A moment bootstrap for the spinless t–V model on the square-octagon lattice at n = 1/2

Spinless fermions move on an infinite two-dimensional lattice with sites A, B, C and D in each cell. Each cell's bonds, with the far end's cell offset in brackets, are of two types:
  α (in squares): A–B, A–D, B–C, C–D
  β (between squares): A–C(1,0), B–D(0,1)
Each site has three bonds.

  H = Σ_bonds [−t T_ij + V q_i q_j],

with T_ij = c†_i c_j + h.c. and q_i = n_i − ½. Here t = 1 and V = 2. There are n = 1/2 fermions per site, or 2 per cell, and e is the ground-state energy per site. Which families of operators raise the lower bound on e most?

Bounds on e are rounded outwards (lower ones down, upper ones up), and a tiny safety margin can shift even round values. Gaps and percentages come from the rounded bounds.

For any operators O_a, the matrix ⟨O_a† O_b⟩ is positive semidefinite. The expectation values (moments) of a ground state averaged over the symmetries of H, particle–hole included, obey this. So the least energy of all symmetric moments that do, and that have the given density, is a lower bound, which a sum of squares certifies. Sites are named by position, so B10 is site B of cell (1,0). The equation of motion
  [c(A00), H] = −[c(B00) + c(D00) + c(C10)] + 2 [q(B00) + q(D00) + q(C10)] c(A00)
suggests which O to try.

Positive density matrices on single bonds, kept throughout, give e ≥ −2.2501. At that optimum the amplitudes g = ⟨c†_i c_j⟩ around a site have Σg² = 3 × 0.500² ≈ 0.750, above Pauli's limit ⟨n⟩(1 − ⟨n⟩) = 0.500 × 0.500 ≈ 0.250. Operators are taken from windows: those of radius 0 to 6, counted in bonds, around the site A00 hold 1, 4, 9, 17, 28, 41 and 57 sites. Taking as O every c_i and c†_i in the largest window gives −1.4930. With windows of radius 0, 1, 2, 3, 5 and 6 this bound is −2.2501, −1.6161, −1.5387, −1.5127, −1.4961 and −1.4930.

Upper bounds come from trial states. Uncorrelated sites, filled at random, have energy 0. A Hartree–Fock state in a doubled cell (densities that differ by up to 0.76 on equivalent sites) gives e ≤ −1.0615. Separate strips holding 11/12 of the bonds, in matrix-product states of bond dimension 50, give e ≤ −1.0013. A gap is the distance from a lower bound to −1.0615, relative to the energy 1.0615 gained over the uncorrelated sites.

Each round now tries every remaining family and keeps the best. One-site operators fill the window of radius 6, and the others that of radius 5, which has 51 bonds. Here a pair i, j is a bond; l is two bonds from i. Adjoints are included. The 7-site ρ is the density matrix of the sites A00 B00 C00 D00 A01 C01 D01. A ground state also has ⟨[H, O]⟩ = 0, which is tried for number-conserving O of low degree whose equation needs no new moments. Trials above a size limit were skipped. Each entry is the rise of the rounded lower bound, in percent of the distance 0.4315 from −1.4930 to the upper bound, and 0 stands for anything under 0.05.
family | new moments at first | round 1 | round 2 | round 3 | round 4
{n_i, c†_i c_j} | 247 | 63.7 | 1.4 | 1.8 | kept
c_i c_j | 88 | 0 | 0 | 0 | 0
q_i c_j | 276 | 86.0 | kept | kept | kept
q_i q_j | 88 | 0 | 0 | 0 | 0
c†_i c_l | 398 | 0 | 0 | 0 | not tried
7-site ρ | 407 | 83.0 | 3.9 | kept | kept
⟨[H, O]⟩ = 0 | 0 | no equations | 0 | 0.1 | 0.2
Most of what 7-site ρ offered in round 1 is also supplied by q_i c_j. Most of what {n_i, c†_i c_j} offered in round 1 is also supplied by q_i c_j.

In the ladder each row adds to those above it. The last columns are some uncertified means at one optimum. Sums and limits use their unrounded values.
added | moments | largest matrix | seconds for this solve alone | lower bound | gap | T_ij on α | q_i q_j on α | T_ij on β | q_i q_j on β | Σg² | Pauli's limit
bonds only | 4 | 2 | <0.1 | −2.2501 | 112% | 1.000 | −0.250 | 1.000 | −0.250 | 0.750 | 0.250
c_i | 39 | 57 | <0.1 | −1.4930 | 41% | 0.430 | −0.250 | 0.626 | −0.250 | 0.190 | 0.250
q_i c_j | 315 | 159 | 1 | −1.1220 | 5.7% | 0.374 | −0.168 | 0.463 | −0.181 | 0.123 | 0.250
7-site ρ | 700 | 159 | 1 | −1.1050 | 4.1% | 0.356 | −0.159 | 0.497 | −0.182 | 0.125 | 0.250
{n_i, c†_i c_j} | 928 | 160 | 2 | −1.0974 | 3.4% | 0.366 | −0.159 | 0.472 | −0.178 | 0.123 | 0.250
⟨[H, O]⟩ = 0 | 928 | 160 | 2 | −1.0966 | 3.3% | 0.370 | −0.160 | 0.462 | −0.176 | 0.122 | 0.250
all the others at once | 1781 | 365 | 24 | −1.0946 | 3.1% | 0.371 | −0.158 | 0.467 | −0.175 | 0.123 | 0.250

From the bound −1.0966 after round 4, leaving out c_i costs 0.0221; 7-site ρ costs 0.0193; q_i c_j costs 0.0192; {n_i, c†_i c_j} costs 0.0079; ⟨[H, O]⟩ = 0 costs 0.0008.

The gap 0.0331 of the best bound splits among the terms of H by the difference of their uncertified means:
term | coefficient per site | mean in the bound | in the best trial state | part of the gap
T_ij on α bonds | −1 | 0.3708 | 0.3373 | 0.0335
q_i q_j on α bonds | 2 | −0.1576 | −0.1723 | −0.0294
T_ij on β bonds | −0.5 | 0.4673 | 0.3940 | 0.0367
q_i q_j on β bonds | 1 | −0.1750 | −0.1827 | −0.0077

Result: −1.0946 ≤ e ≤ −1.0615, a gap of 3.1%.